Casimir inequalities for a spin-(½, ½, 2, ½) Heisenberg strip with four sites, one triangle and one hexagon per cell

Each cell n ∈ ℤ has spins aₙ, bₙ, cₙ and dₙ of lengths ½, ½, 2 and ½ (ħ = 1), and

H = Σₙ [aₙ·bₙ + bₙ·dₙ + aₙ·dₙ + bₙ·cₙ + 2 (cₙ·aₙ₊₁ + dₙ·cₙ₊₁)].

Bound the ground-state energy per cell, e, in exact rationals by adding angular momenta.

Bounds and percentage ranges are rounded outwards (lower ends down, upper ends up), but a fraction's decimal after ≈ is rounded to the nearest. The gap and percentages come from the printed bounds.

Averaged over n, let x = ⟨aₙ·bₙ + bₙ·dₙ⟩/2, y = ⟨aₙ·dₙ⟩, z = ⟨bₙ·cₙ⟩ and u = ⟨cₙ·aₙ₊₁ + dₙ·cₙ₊₁⟩/2, so that e = 2x + y + z + 4u. A block here is two groups of spins, with one coupling inside each and one between them. The pairs in a group of total length A add up to [A(A + 1) − Σs(s + 1)]/2, and groups of lengths A ≥ B have a scalar product in [−B(A + 1), AB]. A block's lowest level, averaged over its images under the lattice's symmetries, is a linear inequality on the means, and a linear program combines these.

Single bonds give x ≥ −3/4, y ≥ −3/4, z ≥ −3/2 and u ≥ −3/2, so e ≥ −3/2 − 3/4 − 3/2 − 6 = −39/4 = −9.75.

Blocks of three spins:
- (a₁ + b₁ + d₁)² ≥ 3/4 (spin ½ or more) puts its three pairs' sum at or above (3/4 − 3×3/4)/2, so 2x + y ≥ −3/4 (the last optimum had −9/4).
Then e = (2x + y) + z + 4u ≥ −3/4 − 3/2 − 6 = −33/4 = −8.25. An optimal point is x = −1/4, y = −1/4, z = −3/2, u = −3/2. Such blocks of four, five or six gain nothing in x, y, z and u alone.

Bring in the uncoupled p = ⟨aₙ·cₙ + cₙ·dₙ⟩/2, which must cancel in the end:
- With a₁ + c₁ + d₁ of length 1, 2 or 3, 6 b₁·(a₁ + c₁ + d₁) + a₁·c₁ + a₁·d₁ + c₁·d₁ is at least −6 − 11/4 = −35/4, −9 − 3/4 = −39/4 or −12 + 9/4 = −39/4, so 12x + y + 6z + 2p ≥ −39/4.
- a₂·(c₁ + d₂) ≥ −½×(5/2 + 1), so y + u ≥ −7/4.
- With a₁ + d₁ of length 0 or 1, −c₁·(a₁ + d₁) + 2 a₁·d₁ is at least 0 − 3/2 = −3/2 or −2 + 1/2 = −3/2, so y − p ≥ −3/4.
Then e = (1/6)(12x + y + 6z + 2p) + (1/2)(y + u) + (1/3)(y − p) + (7/2)u ≥ −13/8 − 7/8 − 1/4 − 21/4 = −8. An optimal point is x = −1/4, y = −1/4, z = −5/4, u = −3/2, p = 1/2.

Bring in the uncoupled q = ⟨bₙ·cₙ₊₁ + cₙ·bₙ₊₁⟩/2 and r = ⟨aₙ·cₙ₊₁ + cₙ·dₙ₊₁⟩/2, which must cancel in the end:
- With c₁ + b₂ + d₂ of length 1, 2 or 3, 6 a₂·(c₁ + b₂ + d₂) + c₁·b₂ + c₁·d₂ + b₂·d₂ is at least −6 − 11/4 = −35/4, −9 − 3/4 = −39/4 or −12 + 9/4 = −39/4, so 7x + 6y + 6u + q + r ≥ −39/4.
- With b₂ + d₂ of length 0 or 1, −c₁·(b₂ + d₂) + 2 b₂·d₂ is at least 0 − 3/2 = −3/2 or −2 + 1/2 = −3/2, so 2x − q − r ≥ −3/2.
Then e = (1/15)(12x + y + 6z + 2p) + (2/15)(7x + 6y + 6u + q + r) + (2/15)(2x − q − r) + (2/15)(y − p) + (3/5)z + (16/5)u ≥ −13/20 − 13/10 − 1/5 − 1/10 − 9/10 − 24/5 = −159/20 = −7.95. An optimal point is x = −3/20, y = −3/20, z = −3/2, u = −3/2, p = 3/5, q = 7/10, r = 1/2.

All two-group blocks of up to six among seven consecutive spins (ordered a₁, b₁, c₁, d₁, a₂, …), with 16 unknowns, stay at −159/20. The uncoupled p, q and r were picked with hindsight, by trying subsets of the means in this program's certificate.

From above, take products of blocks in which two groups at full length are coupled to their least total spin. The projection theorem gives the moments, and a bond between blocks has their product. Periods of 1 and 2 cells were searched.
- Single spins, repeated every two cells: point a₁, c₁, d₁, b₂ up and b₁, a₂, c₂, d₂ down. Then x = −1/4, y = 1/4, z = −1 and u = −1, so e ≤ −21/4 = −5.25.
- Pairs, repeated every two cells: couple c₁ with a₂ to total spin 3/2, pointing down, so that ⟨c₁·a₂⟩ = −3/2, ⟨cᶻ₁⟩ = −9/5 and ⟨aᶻ₂⟩ = 3/10; likewise c₂ with a₃, pointing up; point b₁, d₂ up and d₁, b₂ down. Then x = (−2×3/20 − 2×1/4)/4 = −1/5, y = 3/20, z = −9/10 and u = (−2×3/2 − 2×9/10)/4 = −6/5, so e ≤ −119/20 = −5.95.
- Up to five spins, repeated every two cells: couple c₂ with d₁ + b₂ + a₃ (spin 3/2) to total spin ½, pointing up, so that, for example, ⟨d₁·c₂⟩ = −3/2, ⟨cᶻ₂⟩ = 1 and ⟨dᶻ₁⟩ = −1/6; likewise c₃ with d₂ + b₃ + a₄, pointing down. Then x = −1/36, y = 1/36, z = −3/2 and u = −3/2, so e ≤ −271/36 ≈ −7.5278.

Numerically, weighted clusters of 10 spins certify e ≥ −7.729 (0.5 s for the best cluster tried), and a matrix-product state of bond dimension 32 certifies e ≤ −7.676 (1 s). The gap between the rational bounds −159/20 and −271/36 is 0.422, about 5.5% of |e| ≈ 7.676. By the numerical bounds, the rational lower bound's own error is 52 to 65% of that gap.

The matrix-product state has x = −0.1163, y = −0.0281, z = −1.4699, u = −1.4864, p = 0.3909, q = 0.4377 and r = 0.0307 (uncertified). Its excess over −159/20 is the sum of each inequality's slack times its multiplier:

inequality | slack | multiplier | product
12x + y + 6z + 2p ≥ −39/4 | 0.2887 | 1/15 | 0.0192
7x + 6y + 6u + q + r ≥ −39/4 | 0.3173 | 2/15 | 0.0423
2x − q − r ≥ −3/2 | 0.7990 | 2/15 | 0.1065
y − p ≥ −3/4 | 0.3310 | 2/15 | 0.0441
z ≥ −3/2 | 0.0301 | 3/5 | 0.0181
u ≥ −3/2 | 0.0136 | 16/5 | 0.0435

These products, from the rounded means, add up to 0.2737.